Three lower bounds compared for a particle on the 3-sphere

(a) A particle on the unit 3-sphere has H = −∇² + V with V = −(1/4) cos θ + cos²θ (ħ²/2m = 1), where θ is the angle from a pole. E₀ is its lowest energy. Bound E₀ by a solvable potential, by a factorization and by Temple's inequality.
(b) As in (a), with V = −(1/4) cos θ + 9 cos²θ.

Bounds are rounded outwards (lower ones down, upper ones up), and energy variances are rounded up. Gaps, percentages and ratios of misses come from the rounded numbers as printed.

(a) The ground state has no node, so work among functions of θ alone. Here ∇²ψ = ψ″ + 2ψ′ cot θ, with weight sin²θ. With c = cos θ ∈ [−1, 1], V = c² − c/4.

Without V, level n is n(n + 2). Since
  V + 1/64 = c² − c/4 + 1/64 = (c − 1/8)² ≥ 0
min–max gives E₀ ≥ −1/64.

For real W(θ), integrating ‖ψ′ + Wψ‖² by parts gives H = A†A + U, with A = d/dθ + W and U = V + div W − W², where div W = W′ + 2W cot θ. As A†A ≥ 0, E₀ ≥ inf U, and a number lies under U if the difference can be written with no negative term. With W = (bc + a) sin θ, U = b²c⁴ + 2abc³ + (a² − b² + 4b + 1)c² + (−2ab + 3a − 1/4)c − a² − b, and inf U is largest near a = 0.0740 and b = −0.242. For W = (37/500 − 6c/25) sin θ,
  div W = −24c²/25 + 111c/500 + 6/25 and W² = −36c⁴/625 + 111c³/3125 + 13031c²/250000 − 111c/3125 + 1369/250000
  U = 36c⁴/625 − 111c³/3125 − 3031c²/250000 + 47c/6250 + 58631/250000
  U − 93/400 = (36/625)(c² − 37c/120 − 1/6)² + (1/625)(c + 1/2)² + 3/125000 ≥ 0
so E₀ ≥ 93/400 = 0.2325.

Let E₁ be the next level in this sector. Without V, level n is n(n + 2). Since
  V + 1/64 = c² − c/4 + 1/64 = (c − 1/8)² ≥ 0
min–max gives E₁ ≥ 3 − 1/64 = 191/64 > 17/6. If E₁ ≥ ρ, then (H − E₀)(H − ρ) ≥ 0, so a state of mean energy η < ρ and variance σ² gives Temple's bounds η − σ²/(ρ − η) ≤ E₀ ≤ η.

For ψ = 1, Hψ = c² − c/4. Averaging over the normalized measure, ⟨cⁿ⁺²⟩/⟨cⁿ⟩ = (n + 1)/(n + 4) and odd moments vanish, so ⟨c²⟩ = 1/4 and ⟨c⁴⟩ = 1/8. Then
  (ψ, Hψ) = ⟨c² − c/4⟩ = 1/4
  ‖Hψ‖² = ⟨c⁴ − c³/2 + c²/16⟩ = 1/8 + 1/64 = 9/64
so η = 1/4 and σ² = 9/64 − (1/4)² = 5/64. Thus E₀ ≥ 1/4 − (5/64)/(17/6 − 1/4) = 109/496 > 0.2197.

So 0.2325 ≤ E₀ ≤ 0.2500, a gap of 6.9% of the zero-point energy (0.254). Numerically (uncertified) E₀ ≈ 0.23792. On the same scale the lower bounds −0.0157, 0.2325 and 0.2197 miss it by 100%, 2.1% and 7.2%, and the upper by 4.8%. Here the factorization comes 0.01822/0.00542 ≈ 3.4 times closer than Temple's inequality.

(b) With c = cos θ ∈ [−1, 1], V = 9c² − c/4.

Without V, level n is n(n + 2). Since
  V + 1/8 = 9c² − c/4 + 1/8 = 9(c − 1/72)² + 71/576 ≥ 0
min–max gives E₀ ≥ −1/8.

With W = (bc + a) sin θ, U = b²c⁴ + 2abc³ + (a² − b² + 4b + 9)c² + (−2ab + 3a − 1/4)c − a² − b, and inf U is largest near a = 0.0420 and b = −1.72. For W = (1/20 − 7c/4) sin θ,
  div W = −7c² + 3c/20 + 7/4 and W² = −49c⁴/16 + 7c³/40 + 153c²/50 − 7c/40 + 1/400
  U = 49c⁴/16 − 7c³/40 − 53c²/50 + 3c/40 + 699/400
  U − 81/50 = (49/16)(c² − c/35 − 1/5)² + (13/80)(c + 8/65)² + 33/13000 ≥ 0
so E₀ ≥ 81/50 = 1.62.

Without V, level n is n(n + 2). Since
  V + 1/8 = 9c² − c/4 + 1/8 = 9(c − 1/72)² + 71/576 ≥ 0
min–max gives E₁ ≥ 3 − 1/8 = 23/8.

For ψ = 1 − 2c²/3, (H − 2)ψ = −6c⁴ + c³/6 + 5c² − c/4 − 2/3. Averaging over the normalized measure, ⟨cⁿ⁺²⟩/⟨cⁿ⟩ = (n + 1)/(n + 4) and odd moments vanish, so ⟨c²⟩ = 1/4, ⟨c⁴⟩ = 1/8, ⟨c⁶⟩ = 5/64 and ⟨c⁸⟩ = 7/128. Then
  ‖ψ‖² = ⟨4c⁴/9 − 4c²/3 + 1⟩ = 1/18 − 1/3 + 1 = 13/18
  (ψ, (H − 2)ψ) = ⟨4c⁶ − c⁵/9 − 28c⁴/3 + c³/3 + 49c²/9 − c/4 − 2/3⟩ = 5/16 − 7/6 + 49/36 − 2/3 = −23/144
  ‖(H − 2)ψ‖² = ⟨36c⁸ − 2c⁷ − 2159c⁶/36 + 14c⁵/3 + 395c⁴/12 − 49c³/18 − 317c²/48 + c/3 + 4/9⟩ = 63/32 − 10795/2304 + 395/96 − 317/192 + 4/9 = 49/256
so η = 2 + (−23/144)/(13/18) = 185/104 and σ² = (49/256)/(13/18) − (23/104)² < 0.217. Thus E₀ ≥ 185/104 − 0.217/(23/8 − 185/104) > 1.580.

So 1.620 ≤ E₀ ≤ 1.779, a gap of 9.0% of the zero-point energy (1.77). Numerically (uncertified) E₀ ≈ 1.7679. On the same scale the lower bounds −0.125, 1.620 and 1.580 miss it by 107%, 8.4% and 11%, and the upper by 0.63%. Here the factorization comes 0.1879/0.1479 ≈ 1.3 times closer than Temple's inequality.